Exactly solvable pieces for the spin-1/2 Heisenberg model on the J₁–J₂ face-centred cubic lattice, J = (1, 1)

Spins 1/2 sit on the infinite J₁–J₂ face-centred cubic lattice. Its 3D cell has one site (A), and A(1,0,0) is A shifted by (1,0,0) cells. Each cell's nine bonds form two symmetry classes:
class 1, J₁ = 1: A–A(1,0,0), A–A(0,1,0), A–A(0,0,1), A–A(1,−1,0), A–A(1,0,1), A–A(0,1,1) (first neighbours, making a connected net)
class 2, J₂ = 1: A–A(1,1,1), A–A(1,−1,1), A–A(1,−1,−1) (second neighbours, making separate nets)
H = Σ J Sᵢ·Sⱼ counts each bond once, with ħ = 1. Bound the ground-state energy per site, e.

Decimal bounds are rounded outwards (lower ones down, upper ones up). Gaps and percentages come from the printed numbers.

Let cₖ be the mean of ⟨S·S⟩ over class k. The classes have 6 and 3 bonds per site, so e = 6c₁ + 3c₂. An operator inequality on a small piece, averaged over its symmetry copies, constrains c₁ and c₂ in any state. Minimizing e under such constraints gives a lower bound. A piece's sites are numbered as listed, and a sum of spins shares its letter with its quantum number.

Single bonds allow −3/4 ≤ c₁, c₂ ≤ 1/4, so e ≥ −27/4, with the optimum c = (−3/4, −3/4).

Stars.
(a) On the 18-arm star {A, A(1,0,0), A(−1,0,0), A(0,1,0), A(0,−1,0), A(0,0,1), A(0,0,−1), A(1,−1,0), A(−1,1,0), A(1,0,1), A(−1,0,−1), A(0,1,1), A(0,−1,−1), A(1,1,1), A(1,−1,1), A(1,−1,−1), A(−1,1,1), A(−1,1,−1), A(−1,−1,−1)}, K = S₂+…+S₁₉ and T = S₁+K give S₁·K = (1/2)T(T+1) − (1/2)K(K+1) − 3/8, with minimum −5 at (K, T) = (9, 17/2) (next −9/2 at (8, 15/2), then −4 at (7, 13/2)). Its twelve class-1 and six class-2 bonds give 12c₁ + 6c₂ ≥ −5, which the last optimum's −27/2 violates.
By (a), e = (1/2)(12c₁ + 6c₂) ≥ −5/2, now at c = (−7/24, −1/4).

Simplices.
(b) On the 5-site simplex {A, A(1,0,0), A(0,0,−1), A(1,−1,0), A(0,−1,−1)}, T = S₁+…+S₅ gives (the sum of all pairs' products among S₁, S₂, S₃, S₄, S₅) = (1/2)T(T+1) − 15/8, with minimum −3/2 at T = 1/2 (next 0 at 3/2, then 5/2 at 5/2). Its bonds 1–2, 1–3, 1–4, 1–5, 2–3, 2–4, 3–5, 4–5 (class 1) and 2–5, 3–4 (class 2) give 8c₁ + 2c₂ ≥ −3/2, which the last optimum's −17/6 violates.
The new optimum also rests on a piece of an earlier kind.
(c) On the six-arm star {A, A(1,1,1), A(1,−1,1), A(1,−1,−1), A(−1,1,1), A(−1,1,−1), A(−1,−1,−1)}, K = S₂+…+S₇ and T = S₁+K give S₁·K = (1/2)T(T+1) − (1/2)K(K+1) − 3/8, with minimum −2 at (K, T) = (3, 5/2) (next −3/2 at (2, 3/2), then −1 at (1, 1/2)). Its six bonds of class 2 give 6c₂ ≥ −2, which the last optimum's −3/2 satisfies.
By (c) and (b), e = (1/4)(6c₂) + (3/4)(8c₁ + 2c₂) ≥ −1/2 − 9/8 = −13/8, now at c = (−5/48, −1/3).

Complete multipartite pieces.
(d) On the square pyramid {A(1,0,0), A, A(2,0,0), A(1,1,1), A(1,−1,−1)}, K = S₂+S₃, L = S₄+S₅ and T = S₁+K+L give S₁·K + S₁·L + K·L = (1/2)T(T+1) − (1/2)L(L+1) − (1/2)K(K+1) − 3/8, with minimum −2 at (K, L, T) = (1, 1, 1/2) (next −1 at (0, 1, 1/2)), up to swapping like groups of sites. Its bonds 1–2, 1–3, 1–4, 1–5 (class 1) and 2–4, 2–5, 3–4, 3–5 (class 2) give 4c₁ + 4c₂ ≥ −2, which the last optimum's −7/4 satisfies.
They gain nothing, as c = (−5/48, −1/3) still satisfies all 13 inequalities kept for these pieces. The others aren't listed here.

Pieces with weighted inner bonds gain nothing, as c = (−5/48, −1/3) still satisfies all 120 inequalities kept for these pieces, which aren't listed here.

Trial states give upper bounds.
Put A up, reversing with each step along the third axis. Then 3 of 6 and 3 of 3 bonds are antiparallel, so c = (0, −1/4) and e ≤ −3/4 = −0.75.
On each antiparallel bond, with i up and j down, now apply exp(−2iθ SˣᵢSʸⱼ), and write s = sin θ, u = cos θ. These gates commute, and a partner of spin S shortens a site's mean spin by u^(2S). Summing 2S over a site's partners gives m = 12. With g = uᵐ⁻¹, a gated bond's ⟨S·S⟩ is multiplied by gᵢgⱼ + s(gᵢ + gⱼ), and any other's by u^(2S) for each partner that its ends don't share:
  c₁ = (1/8)u¹² − (1/8)u²² − (1/4)su¹¹
  c₂ = −(1/4)u²² − (1/2)su¹¹
At s = 0.12, c ≈ (−0.01968, −0.26853) and e ≤ −0.9236.

Each row keeps the pieces above it, except in the last column. Gaps run from the exact fractions above to the −0.9236 of the gated state, relative to its magnitude.
pieces added | inequalities kept for these pieces (the strongest for each left side) | e ≥ | gap | e ≥ from these and single bonds
single bonds | 4 | −6.7500 | 631% | −6.7500
stars | 4 | −2.5000 | 171% | −2.5000
simplices | 4 | −1.6250 | 76% | −2.2500
complete multipartite pieces | 13 | −1.6250 | 76% | −1.9500
pieces with weighted inner bonds | 120 | −1.6250 | 76% | −1.7500
The last column also rests on:
  7c₁ + 2c₂ ≥ −7/4, from equal weights on the triangular bipyramid {A(0,1,0), A(1,0,1), A(0,1,1), A, A(1,0,0)}
  7c₁ + 4c₂ ≥ −9/4, from weights 3 (1–2) and 1 (1–3, 1–4, 1–5, 1–6, 2–3, 2–4, 2–5, 2–6) on the 6-site piece {A, A(1,0,0), A(0,1,1), A(0,−1,−1), A(1,1,1), A(1,−1,−1)}
  16c₁ + 4c₂ ≥ −3, from weights 2 (3–4, 3–5, 3–6, 4–5, 4–6, 5–6) and 1 (1–3, 1–4, 1–5, 1–6, 2–3, 2–4, 2–5, 2–6) on the 6-site piece {A, A(1,0,0), A(0,1,0), A(1,0,1), A(0,1,1), A(1,1,1)}
  for simplices, e = (3/2)c₂ + (3/4)(8c₁ + 2c₂) ≥ −9/8 − 9/8 = −9/4
  for complete multipartite pieces, e = (9/20)(4c₁ + 4c₂) + (3/5)(7c₁ + 2c₂) ≥ −9/10 − 21/20 = −39/20
  for pieces with weighted inner bonds, e = (2/3)(7c₁ + 4c₂) + (1/12)(16c₁ + 4c₂) ≥ −3/2 − 1/4 = −7/4
Of the inequalities kept in all rows together, 134 aren't printed above, as no bound in the table needs them.

So −1.6250 ≤ e ≤ −0.9236. The gated state leaves slack 0.3888 in (c) and 0.8055 in (b). Multiplied by 1/4 and 3/4, that is 14% and 86% of the gap of 0.7014. With e ≤ −0.9236, single bonds and the lettered inequalities force −0.222 ≤ c₁ ≤ 0.013; −0.334 ≤ c₂ ≤ 0.135.

Varying J₂ alone also uses:
  11c₁ ≥ −9/4, from weights 3 (1–2) and 1 (1–3, 1–4, 1–5, 1–6, 2–3, 2–4, 2–5, 2–6) on the 6-site piece {A, A(1,0,0), A(0,1,0), A(0,0,−1), A(1,−1,0), A(1,0,1)}
  96c₁ + 18c₂ ≥ −33/2, from weights 7 (1–2, 1–3, 2–3, 5–6, 5–7, 6–7) and 6 (1–4, 1–5, 1–6, 1–7, 2–4, 2–5, 2–6, 2–7, 3–4, 3–5, 3–6, 3–7) on the 7-site piece {A, A(1,0,0), A(0,1,0), A(0,0,−1), A(1,0,1), A(0,1,1), A(1,1,1)}
The bound is then a broken line:
J₂ | optimal c | e ≥
0 to 3/8 | (−9/44, 23/132) | −27/22 + (23/44)J₂
3/8 to 1/2 | (−1/8, −1/4) | −3/4 − (3/4)J₂
1/2 to 2 | (−5/48, −1/3) | −5/8 − J₂